Spin conditions in density-matrix bounds: MnF₂, (7e, 7o)

The model geometry, chosen for the sextet, is linear, with these bond lengths in Å: each Mn–F 1.77. H is the Coulomb Hamiltonian of 7 electrons in the 7 natural orbitals of a CASSCF/cc-pVDZ solution, averaged equally over ⁶Ag and ⁴B₁g, with 18 inner orbitals (5 ag, 1 b₂g, 1 b₃g, 5 b₁u, 3 b₂u, 3 b₃u) kept full. This finite model is defined by its integrals in double precision, and its lower bounds say nothing about the continuum.

Orbitals (D2h labels; main atomic weights):
1 (ag): σ(Mn–F); F 2p 85%, Mn 3d 8%
2 (b₁g), 3 (ag): Mn 3dδ
4 (b₂g), 5 (b₃g): Mn 3dπ
6 (ag): σ on Mn; Mn 3d 83%, Mn 4s 11%
7 (ag): σ on Mn; Mn 4s 55%, Mn 3d 8%, non-valence 31%

The determinant Φ with occupations |2111110⟩ and unpaired spins up lies at −1348.8619 hartree. E is H's lowest sextet eigenvalue, in millihartree (mEh) from there, and −E will be called the correlation energy. How much does each way of imposing the spin tighten the lower bound, and can the bounds order the sextet and the quartet of this H?

Energy bounds are rounded outwards (lower ones down, upper ones up). The gaps and percentages that follow come from the printed numbers, and are rounded up where marked ≤.

⟨H⟩ is linear in the one- and two-electron density matrices (the moments), so its minimum under conditions that every state obeys is a lower bound, here certified in interval arithmetic. The minimizing moments are called the optimum. With annihilators a, occupations n = a†a and their total N, ⟨B†B⟩ ≥ 0 for any linear combination B of monomials aa (D), a†a† (Q) or a†a (G). For aaa (T1) or a†aa (T2), the three-electron terms cancel in ⟨B†B + BB†⟩ ≥ 0. T2′ is ⟨B†B + CC†⟩ ≥ 0, where C is of type a†aa and B adds single annihilators to it.

Full CI (18 ⁶Ag functions) gives a state Ψ with the leading weights |2111110⟩ 0.996, |0111112⟩ 0.0019, |1111111⟩ 0.0015, |0111121⟩ 0.00021 and occupations 1.994, 1.000, 1.000, 1.000, 1.000, 1.000, 0.006. Ψ proves E ≤ −5.512 and is numerically exact, so a lower bound's gap to that is its own slack. The lowest doublet (²Ag, led by |2111110⟩ 0.451, |2212000⟩ 0.158) is at most 180.2, the lowest quartet (⁴B₁g, led by |2211100⟩ 0.821, |2011120⟩ 0.083) is at most 109.411 and the lowest octet (⁸Ag, led by |1111111⟩ 1.00) is at most 797.3.

With only ⟨X(N − 7)⟩ = 0, for X = 1 or a†a, every spin is admitted. ⟨X(S_z − 5/2)⟩ = 0 admits every S ≥ 5/2. ⟨S²⟩ = 35/4 on spin-averaged moments admits mixtures, such as 7/12 quartet and 5/12 octet (7/12×15/4 + 5/12×63/4 = 35/4). Those trial states give 7/12×109.411 + 5/12×797.3 ≈ 396.0, which is above E, so this mixture does no harm. One can also fix ⟨S²⟩ together with any S_z of the sextet. In the top component, S_z = 5/2, which is Ψ's and has 6 ↑ and 1 ↓ electrons, ⟨S₋S₊⟩ = 35/4 − 5/2×7/2 = 0, so ⟨XS₊⟩ = 0 as well.

Lower bounds on E, with gaps over the correlation energy (– was not run):
imposed | moments | DQG | DQG+T1 | DQG+T1+T2′ | seconds | ⟨S²⟩ at DQG
no spin | 215 | −6.314 (15%) | −5.682 (3.1%) | −5.513 (≤ 0.019%) | 0.3/0.5/1.9 | 8.75
S², averaged | 215 | −6.314 (15%) | −5.563 (0.93%) | −5.513 (≤ 0.019%) | 0.3/0.5/1.7 | 8.75
S_z = 5/2 alone | 513 | −5.513 (≤ 0.019%) | −5.513 (≤ 0.019%) | – | 0.5/1.1 | 8.75
S², S_z = 1/2 | 513 | −6.089 (10%) | −5.556 (0.80%) | – | 0.8/1.0 | 8.75
S², S_z = 3/2 | 513 | −5.946 (7.9%) | −5.536 (0.44%) | – | 0.6/1.1 | 8.75
S², S_z = 5/2, S₊ | 513 | −5.513 (≤ 0.019%) | −5.513 (≤ 0.019%) | −5.513 (≤ 0.019%) | 0.4/0.7/4.4 | 8.75

The top component closes 99.9% of the averaged DQG gap.

With averaged moments, the DQG optimum violates T1, for example on orbitals 1 [σ(Mn–F)] and 6, 7 [σ on Mn]. For B = a₇↓a₆↑a₁↑ (braces are anticommutators), {B†, B} = n₁↑n₆↑n₇↓ + (1−n₁↑)(1−n₆↑)(1−n₇↓) = 1 − n₁↑ − n₆↑ − n₇↓ + n₁↑n₆↑ + n₁↑n₇↓ + n₆↑n₇↓ has the mean 0.0001 in the averaged Ψ, but −0.0007 in that optimum.

With averaged moments, the DQG optimum violates T2, for example on orbitals 1 [σ(Mn–F)] and 6 [σ on Mn]. For B = a†₁↓a₆↑a₁↑, {B†, B} = n₁↑(1−n₁↓)n₆↑ + (1−n₁↑)n₁↓(1−n₆↑) = n₁↓ − n₁↑n₁↓ + n₁↑n₆↑ − n₁↓n₆↑ has the mean 0.0004 in the averaged Ψ, but −0.0012 in that optimum.

The quartet is bounded with averaged moments and ⟨S²⟩ = 15/4. With the top component's bounds and the two trial energies, that encloses its height above the sextet.
conditions | quartet ≥ | at least | at most
DQG | 72.7 | 72.7 − (−5.512) = 78.212 | 109.411 − (−5.513) = 114.924
DQG+T1 | 85.1 | 85.1 − (−5.512) = 90.612 | 109.411 − (−5.513) = 114.924
DQG+T1+T2′ | 98.77 | 98.77 − (−5.512) = 104.282 | 109.411 − (−5.513) = 114.924
DQG proves that the sextet is the lower of the two in these orbitals, and the last rung pins the splitting to a width of 10.642, or 9.3% of the trial energies' difference.